A particle in a polyiamond of six triangles

·· ▲A ▼B ··
▲C ▼D ▲E ▼F

These equilateral triangles of side 1 are joined along their common edges. Bound the lowest eigenvalue λ₁ of the continuum −∇² with hard walls. Then enclose the next levels.

Bounds are rounded outwards (lower ones down, upper ones up), and the tabulated levels μ are rounded down. Gaps and ratios come from the printed bounds.

The area is 3√3/2, so Faber–Krahn gives λ₁ ≥ 6.993. Along the three lattice directions, chord lengths ℓ are at most (2, 2, 2) in D; (2, 2, 1) in A, C and E; (2, 1, 1) in B and F. Each chord costs at least π²/ℓ², |∇ψ|² is 2/3 of the three squared derivatives' sum, and no triangle has a smaller Σ1/ℓ² than the first, so λ₁ ≥ (2π²/3)(1/4 + 1/4 + 1/4) ≥ 4.934.

Crouzeix–Raviart functions are linear on each triangle and match only at edge midpoints. Their lowest level μ obeys μu = 16u − 4s, where s sums u over the other edges of an edge's two triangles. By Collatz–Wielandt, the largest s/u for any positive u on the 5 inner edges bounds μ from below:

edge | u | s | s/u ≤
AB | 7 | 16 | 2.286
AD | 16 | 7 + 14 + 16 = 37 | 2.313
CD | 14 | 16 + 16 = 32 | 2.286
DE | 16 | 16 + 14 + 7 = 37 | 2.313
EF | 7 | 16 | 2.286

So μ ≥ 16 − 4×37/16 = 27/4, from AD and DE. Liu's bound 1/λ₁ ≤ 1/μ + (0.1893h)² allows for what such functions miss on triangles of side h. With h = 1 it gives λ₁ ≥ 5.435. From above, take a continuous piecewise linear ψ with these values on the lattice with h = 1/2, where dots lie on the wall:

         ·   ·   ·
       ·   7   ·
     ·  16   ·   ·   ·
   ·  14  16   7   ·
 ·   ·   ·   ·   ·

With Σψ² = 806 and Σψψ′ = 928 over neighbouring pairs, λ₁ ≤ 32(2418 − 928)/(2418 + 928) ≤ 14.25. On finer meshes, the same two methods give:

h | edges | μ | lower | upper | gap/upper | time
1/2 | 28 | 9.33 | 8.61 | 14.25 | 40% | 7 ms
1/4 | 128 | 10.288 | 10.05 | 11.82 | 15% | 10 ms
1/8 | 544 | 10.64 | 10.57 | 11.18 | 5.5% | 20 ms
1/16 | 2240 | 10.77 | 10.75 | 10.99 | 2.2% | 0.2 s (also bounding λ₂ to λ₉)

The finest mesh also proves λ₂ ≥ ρ = 20.4. For a normalized trial state u of energy Λ < ρ and a field σ with div σ = −Λu, let η² = ∫|σ − ∇u|². Lehmann–Goerisch gives 1/λ₁ ≤ 1/Λ + ρη²/(Λ²(ρ − Λ)).

degree | triangles | η² | lower | upper Λ | gap/upper | time
2 | 24 | 0.37 | 10.38 | 11.15 | 6.9% | 10 ms
4 | 24 | 0.089 | 10.73 | 10.924 | 1.8% | 10 ms
2 | 52, graded | 0.090 | 10.76 | 10.96 | 1.8% | 10 ms
4 | 80, graded | 0.000441 | 10.86751 | 10.8684632 | 0.0088% | 20 ms

With λ₆ ≥ 49.6 and five trial states of degree 4, the matrix form of the same bound gives:

level | Liu, h = 1/16 | lower | upper | upper over λ₁'s
2 | 20.43 | 20.5263 | 20.5267 | 1.89
3 | 22.80 | 22.9768 | 22.9785 | 2.11
4 | 34.19 | 34.4947 | 34.5017 | 3.17
5 | 36.52 | 36.8183 | 36.8247 | 3.39